Weighted Anderson clusters for the spin-(3/2, ½) Heisenberg cross-coupled ladder

Each cell n ∈ ℤ has spins aₙ and bₙ of lengths 3/2 and ½ (ħ = 1), and

H = Σₙ [aₙ·aₙ₊₁ + bₙ·bₙ₊₁ + aₙ·bₙ + 0.5 (aₙ·bₙ₊₁ + bₙ·aₙ₊₁)].

Bound the ground-state energy per cell, e, by sharing each coupling among its copies in a finite cluster, equally and then optimally.

Gaps come from the printed, rounded bounds.

If the translates of K add up to H, then e is at least K's lowest level. All bounds are verified and rounded outwards. On the consecutive sites a₁, b₁, a₂, b₂ (written a₁…b₂), equal shares give

K = a₁·a₂ + b₁·b₂ + (1/2) (a₁·b₁ + a₂·b₂ + a₁·b₂ + b₁·a₂).

For total spin 0, with a₁ + b₁ of length 1 or 2, the matrix is [[−31/8, −√15/8], [−√15/8, −33/8]]. The sectors of K begin at −4.5 for total spin 0 (2 multiplets), −3.5 for 1 (4), −2 for 2 (4), 0.5 for 3 (3) and 4 for 4 (1). So e ≥ −4.5.

On a₁…a₃, equal shares give

K = (1/2) (a₁·a₂ + a₂·a₃ + a₁·b₁ + a₂·b₂ + a₁·b₂) + b₁·b₂ + (1/4) (b₁·a₂ + b₂·a₃).

The lowest sectors of K begin at −3.540 for total spin ½ (8 multiplets), −3.7671 for 3/2 (13), −2.597 for 5/2 (12) and −0.926 for 7/2 (8). So e ≥ −3.768.

The lowest multiplet has ⟨a₁·a₂⟩ = −3.007 and ⟨a₂·a₃⟩ = −2.962; ⟨a₁·b₁⟩ = −0.085 and ⟨a₂·b₂⟩ = −0.108; ⟨b₁·a₂⟩ = 0.11 and ⟨b₂·a₃⟩ = −0.04. To first order, moving part of a positive coupling to a copy with a higher mean raises the level. Optimizing and rounding gives

K = 0.5 a₁·a₂ + 0.5 a₂·a₃ + b₁·b₂ + 0.5 a₁·b₁ + 0.5 a₂·b₂ + 0.5 a₁·b₂ + 0.5 b₁·a₂.

The lowest sectors of K begin at −3.25 for total spin ½, −3.75 for 3/2, −2.75 for 5/2 and −1 for 7/2. So e ≥ −3.75.

Matrix-product states of bond dimension χ give e ≤ −3.085 (χ = 2), −3.249 (χ = 4), −3.318 (χ = 8), −3.338 (χ = 16), −3.345 (χ = 32) and −3.347 (χ = 48). For 7 of the 11 clusters tried, picked by their results, the table has the lower bound with equal shares, that level's total spin, and the bound with optimized shares. A gap is the distance to −3.347 as a fraction of |e| ≈ 3.347.

cluster | spins | states | equal shares | total spin | gap | optimized | gap | time
a₁…b₂ | 4 | 64 | −4.5 | 0 | 34% | −4.5 | 34% | 0.01 s
a₁…a₃ | 5 | 256 | −3.768 | 3/2 | 13% | −3.75 | 12% | 0.05 s
a₁…b₃ | 6 | 512 | −3.660 | 1 | 9.4% | −3.537 | 5.7% | 0.05 s
a₁…a₄ | 7 | 2048 | −3.674 | ½ | 9.8% | −3.535 | 5.6% | 0.3 s
b₁…a₅ | 8 | 4096 | −3.667 | 0 | 9.6% | −3.535 | 5.6% | 0.7 s
b₁…b₅ | 9 | 8192 | −3.642 | ½ | 8.8% | −3.506 | 4.8% | 1 s
a₁…a₅ | 9 | 16384 | −3.531 | 3/2 | 5.5% | −3.441 | 2.8% | 3 s

So −3.441 ≤ e ≤ −3.347. The lower bound comes from the row a₁…a₅, whose shares are listed below. On a₁…a₄ optimizing gains 0.139. With the rest kept equal, reweighting aₙ·aₙ₊₁, bₙ·bₙ₊₁ and aₙ·bₙ alone recovers 92% of the unrounded gain; aₙ·bₙ₊₁ and bₙ·aₙ₊₁ alone, 46% (separate gains need not add up).

On a₁…a₅, the rounded shares below, listed from left to right, prove e ≥ −3.441. At the optimum, some state of the lowest level gives all copies of a term one mean. The means are uncertified.

term | copies' means at equal shares | new shares | common mean at the optimum | trial state
aₙ·aₙ₊₁ | −3.02, −2.68, −2.74, −3.07 | 0.17, 0.34, 0.33, 0.16 | −2.842 | −2.717
bₙ·bₙ₊₁ | −0.55, −0.24, −0.65 | 0.12, 0.48, 0.4 | −0.460 | −0.384
aₙ·bₙ | −0.75, −0.56, −0.16, −0.24 | 0.06, 0.29, 0.43, 0.22 | −0.445 | −0.799
aₙ·bₙ₊₁ | 0.51, 0.02, 0.18 | 0.11, 0.18, 0.21 | 0.307 | 0.552
bₙ·aₙ₊₁ | 0.49, 0.37, 0.14, 0.09 | 0.09, 0.19, 0.19, 0.03 | 0.307 | 0.552

Periodic rings have the uncertified energies per cell −3.5343 for 4 cells (below [−3.441, −3.347]) and −3.1419 for 5 (above).

With coupling J on aₙ·bₙ₊₁ and bₙ·aₙ₊₁, the cluster a₁…a₃ has these rounded best shares. The upper bounds use χ ≤ 16.

J | equal-share bound | shares of aₙ·aₙ₊₁ | aₙ·bₙ | bₙ·aₙ₊₁ | e ≥ | e ≤
0.25 | −3.969 | 0.5, 0.5 | 0.3, 0.7 | 0.75, −0.5 | −3.931 | −3.654
0.75 | −3.989 | 0.51, 0.49 | 0.6, 0.4 | 0.41, 0.34 | −3.986 | −3.576
1 | −4.437 | 0.515, 0.485 | 0.575, 0.425 | 0.405, 0.595 | −4.426 | −4.006
1.5 | −5.448 | 0.6, 0.4 | −1, 2 | 0.3, 1.2 | −5.378 | −4.925